Ising chain of six spins with a mode that stretches one bond and shortens another

With Pauli matrices X, Y, Z, and no cut-off on the quanta, whose energy is the unit,
H = h + a†a + gV(a + a†), g = 0.8,
h = X₁ + X₂ + X₃ + X₄ + X₅ + X₆ + 0.5(Z₁Z₂ + Z₂Z₃ + Z₃Z₄ + Z₄Z₅ + Z₅Z₆),
V = Z₄Z₅ − Z₅Z₆.
Enclose the lowest energy E.

Bounds are rounded outwards (lower ones down, upper ones up). Gaps come from the printed numbers.

h has the lowest level −6.315. With |A|² = A†A, dropping |a + gV|² leaves h − 0.64V² ≥ −7.895, where
V² = 2 − 2Z₄Z₆.
The bound ignores the commutators
C = [h, V] = −2i(Y₄Z₅ + Z₄Y₅ − Y₅Z₆ − Z₅Y₆),
D = [V, C] = −4(X₄ + X₆) − 8X₅ + 8Z₄X₅Z₆,
C†C = 16 + 8(X₄X₅ − Y₄Y₆ − Z₄Z₆ + X₅X₆).

Eigenstates have ⟨[H, Va]⟩ = ⟨(C − V)a − gV²⟩ = 0. Adding cg times this and its adjoint turns the square into |a + g(1 − c)V − gcC|², and leaves h − g²[(1 + c²)V² − c(1 − c)D + c²C†C]. Its lowest level, a lower bound on E for any c, is at least −7.380 at c = 0.05, −7.037 at 0.1, −6.868 at 0.15, −7.356 at 0.2 and −8.143 at 0.25 (near the best of eleven values tried, 20 ms in all). For c = 0.15 the operator is
h − 0.6544V² + 0.0816D − 0.0144C†C = −1.5392 + X₁ + X₂ + X₃ + 0.6736(X₄ + X₆) + 0.3472X₅ + 0.5(Z₁Z₂ + Z₂Z₃ + Z₃Z₄ + Z₄Z₅ + Z₅Z₆) − 0.1152(X₄X₅ − Y₄Y₆ + X₅X₆) + 1.424Z₄Z₆ + 0.6528Z₄X₅Z₆.

The adiabatic bound works with the coordinate q = (a + a†)/2 instead. The zero-point energy of an oscillator of frequency κ gives a†a ≥ (1 − κ²)q² − (1 − κ)/2, and what is left can be minimized at each q. The lowest level of h + 1.6qV is concave in q, so it lies above its chords, and its slope is at most 3.2 in size. At q = −2, −1.75, …, 2 it is at least −10.121, −9.398, −8.702, −8.048, −7.459, −6.966, −6.601, −6.385, −6.316, −6.391, −6.611, −6.977, −7.469, −8.057, −8.709, −9.403, −10.125. With κ = 0.15 the worst piece is −4.797 − 2.608q + 0.9775q² − 0.425, at q ≈ 1.334, so E ≥ −6.962. A finer and wider grid gives −6.956 at κ = 0.15, and a coherent state at q = 1.25 gives E ≤ −6.493.

Ritz gives −6.550 with 1 quantum, −6.640 with 2, −6.722 with 4 and −6.74683 with 8. From below, E ≥ x if every 64×64 pivot Fₙ = h + n − x − (n + 1)g²VFₙ₊₁⁻¹V is positive, where a completed square shows Fₙ ≥ n/2 for large n. With that and Ritz at 25 quanta, E is in [−6.7471322, −6.7471321] (0.2 s). Relative to the shift from h's level (≈ 0.432) the gaps are 266% (square), 28% (commutator) and 48% (adiabatic).

uncertified means | h | V² | D | C†C
lowest level at c = 0 | −5.96 | 3.03 | 18.75 | 29.46
at c = 0.15 | −6.15 | 2.65 | 17.80 | 30.47
Ritz state, with ⟨a†a⟩ ≈ 0.69 | −5.55 | 2.74 | 12.14 | 30.32

As g varies, with the lower bounds on the left:
g | square | commutator (c) | adiabatic (κ) | E | coherent state
0.2 | −6.390 | −6.342 (0.15) | −6.336 (0.96) | [−6.331, −6.330] | −6.315
0.4 | −6.634 | −6.427 (0.15) | −6.406 (0.82) | [−6.379, −6.378] | −6.315
0.6 | −7.108 | −6.589 (0.15) | −6.538 (0.6) | [−6.483, −6.482] | −6.315
0.8 | −7.895 | −6.868 (0.15) | −6.956 (0.15) | [−6.748, −6.747] | −6.493
1.2 | −10.614 | −9.444 (0.05) | −9.748 (0.05) | [−9.275, −9.274] | −9.257
1.6 | −14.850 | −13.886 (0.03) | −14.124 (0) | [−13.628, −13.627] | −13.621